A donor in a parabolic well and a perpendicular magnetic field

The confinement has ω_z = 0.25, and B = 1 lies along z. In effective atomic units and without spin, H = ½(p + A)² + 0.03125z² − 1/r, with A = (−½y, ½x, 0). Enclose E, the lowest level with L_z = m = −1 and odd parity under z → −z, in the 3D continuum.

Bounds, including intermediate ones, are rounded outwards (lower ones down, upper ones up), and each ε up to which W ≥ 0 is proved is rounded down. Gaps and percentages come from the printed numbers.

In this sector H = H₀ − 1/r with H₀ = ½p² + 0.125ρ² + 0.03125z² − 0.5, where ρ² = x² + y². Its transverse frequency is 0.5. Its spectrum in the sector starts at E₀ = 2·0.5 + 1.5·0.25 − 0.5 = 0.875.

Dropping the harmonic terms leaves the Coulomb level n = 3, so E ≥ −1/18 − 0.5. By the diamagnetic inequality in the half-space z > 0, 0.2(p + A)² − 1/r ≥ −0.125/0.4. The rest of H is at least 0.5904, so E ≥ 0.2779. The tangent 0.125ρ² ≥ 0.4898 − 0.48/ρ² turns |m| = 1 into 0.2 and n into 2.2, so dropping the well in z, E ≥ −0.1136. Giving 0.13p² to the attraction puts its level n = 3 at −(1/18)/0.26. Then H₀ − 0.13p² starts at 1.375·√0.74 − 0.5 ≥ 0.6828. Together, E ≥ 0.4691. From above, the trial function r² e^(−λr) with nℓ = 3d has ⟨H⟩ = 0.5λ² − (1/3)λ − 0.5 + 1.1875/λ², and λ = 1.3 gives E ≤ 0.6144.

To prove E ≥ ε, show that H − ε has no negative eigenvalue. For a share t of the kinetic energy, write H − ε = [t(p² + λ²)/2 − 1/r] + W. The bracket is diagonal in the Sturmians, which are Coulomb functions with the common exponent λ and ⟨1/r⟩ = 1. Its entries are tλn − 1, with n = radial nodes + ℓ + 1, so only the first few are negative. If W ≥ 0, then W ≥ WP(PWP)⁻¹PW for any projector P (Aronszajn), and with P on a few Sturmians that leaves a finite matrix. For one function φ, with w = ⟨s, Wφ⟩ on each Sturmian s, the determinant changes sign, so that one negative eigenvalue is lifted, if ⟨φ, Wφ⟩ + Σw²/(tλn − 1) < 0. Sturmians left out of a table have w = 0.

Take t = 0.208, λ = 1.5 and ε = 0.4886. Then H₀ − 0.104p² starts at 1.375·√0.792 − 0.5 ≥ 0.72367. That is at least ε + tλ²/2 = 0.7226, so W ≥ 0. For the single Sturmian φ with nℓ = 3d,
  Wφ = [3.564/r − 2.1136 + 0.125ρ² + 0.03125z²]φ.
The table has each operator's element between s and φ at λ = 1. By scaling, w is their sum with the weights −2.1136/1.5 ≈ −1.409067, 0.125/1.5³ ≈ 0.03703704 and 0.03125/1.5³ ≈ 0.009259259, plus 3.564 for s = φ.
s (nℓ) | overlap | ρ² | z² | w | tλn − 1 | w²/(tλn − 1)
3d | 3 | 24 | 18 | 0.39235 | −0.064 | −2.4053
4d | −√6/2 | −12√6 | −9√6 | 0.43296 | 0.248 | 0.75586
5d | 0 | 24√21/7 | 18√21/7 | 0.69102 | 0.56 | 0.85269
5g | 0 | −30√14/7 | 30√14/7 | −0.44544 | 0.56 | 0.35432
6d | 0 | −6√14/7 | −9√14/14 | −0.14105 | 0.872 | 0.022815
6g | 0 | 6√35/7 | −6√35/7 | 0.14086 | 0.872 | 0.022754
The last column and ⟨φ, Wφ⟩ = 0.39235 add up to −0.0045 < 0. That lifts the bracket's only negative entry, so E ≥ 0.4886.

Now P takes all Sturmians with n ≤ N. The upper bound is Rayleigh–Ritz's in the same shells, with its own λ, and both are checked in interval arithmetic.
N | functions | λ | t | lower | upper | gap/binding | seconds, given λ
3 | 1 | 1.5 | 0.208 | 0.488 | 0.62 | 0.35 | 0.03
4 | 2 | 2 | 0.1413 | 0.4914 | 0.556 | 0.17 | 0.03
5 | 4 | 1.6 | 0.19 | 0.4942 | 0.510 | 0.042 | 0.02
7 | 9 | 1.6 | 0.1896 | 0.49510 | 0.4970 | 0.0050 | 0.02
9 | 16 | 2 | 0.1399 | 0.495321 | 0.49556 | 6.3e-4 | 0.03
12 | 30 | 2.5 | 0.0991 | 0.4953776 | 0.4953867 | 2.4e-5 | 0.04
16 | 56 | 3 | 0.072 | 0.49538415 | 0.49538428 | 3.4e-7 | 0.02
The binding energy obeys 0.37961572 ≤ E₀ − E ≤ 0.37961585, and relative gaps use its lower end. The earlier lower bounds fall short of the best upper one by 277% (free atom), 57% (diamagnetic inequality), 160% (tangent), 6.9% (shared kinetic energy) and 1.8% (one-function projection).

Keeping only the lowest angular momenta, at N = 12 and the same λ, with t searched afresh:
max ℓ | its weight in ψ at N = 16 (uncertified) | lower | upper
2 | 0.9446 | 0.4919 | 0.539
4 | 0.0531 | 0.49529 | 0.4987
6 | 0.0022 | 0.495372 | 0.49558
8 | 8.3e-5 | 0.4953772 | 0.495395

At N = 12 and λ = 2.5, a small t leaves more Sturmians with tλn < 1, and a large t makes W ≥ 0 fail sooner:
t | 1/(tλ) | W ≥ 0 is proved up to ε = | lower
0.01 | 40.0 | 0.8368 | none found
0.02 | 20.0 | 0.7986 | none found
0.05 | 8.00 | 0.6839 | 0.49527
0.0991 | 4.04 | 0.4954 | 0.4953776
0.19 | 2.11 | 0.1437 | 0.143

The best Ritz function's moments (uncertified), with the first trial's in brackets, are ⟨1/r⟩ ≈ 0.401 (0.433), ⟨ρ²⟩ ≈ 3.63 (4.73) and ⟨z²⟩ ≈ 4.61 (3.55).

Other levels, bounded the same way:
sector | level | lower | upper | level − E ≥ | ≤
m = 0, even in z | 1 | −0.30973 | −0.30965 | −0.80512 | −0.80503
m = 0, odd in z | 1 | 0.40273 | 0.40275 | −0.09266 | −0.09263
m = −1, even in z | 1 | 0.08876 | 0.08878 | −0.40663 | −0.40660

The sector's lowest level of H + gρ² is concave in g, and its slope is the mean ⟨ρ²⟩. So the chords between lower bounds at ±g and E ≤ 0.49538428 enclose that mean.
g | lower at g | lower at −g | mean ≥ | ≤
0.04 | 0.63142738 | 0.33768945 | 3.40 | 3.95
0.004 | 0.50980313 | 0.48075489 | 3.604 | 3.658
0.0004 | 0.49683536 | 0.49393084 | 3.6277 | 3.6336
The magnetic moment is −dE/dB = 0.5 − 0.25⟨ρ²⟩, so it lies between −0.4084 and −0.4069.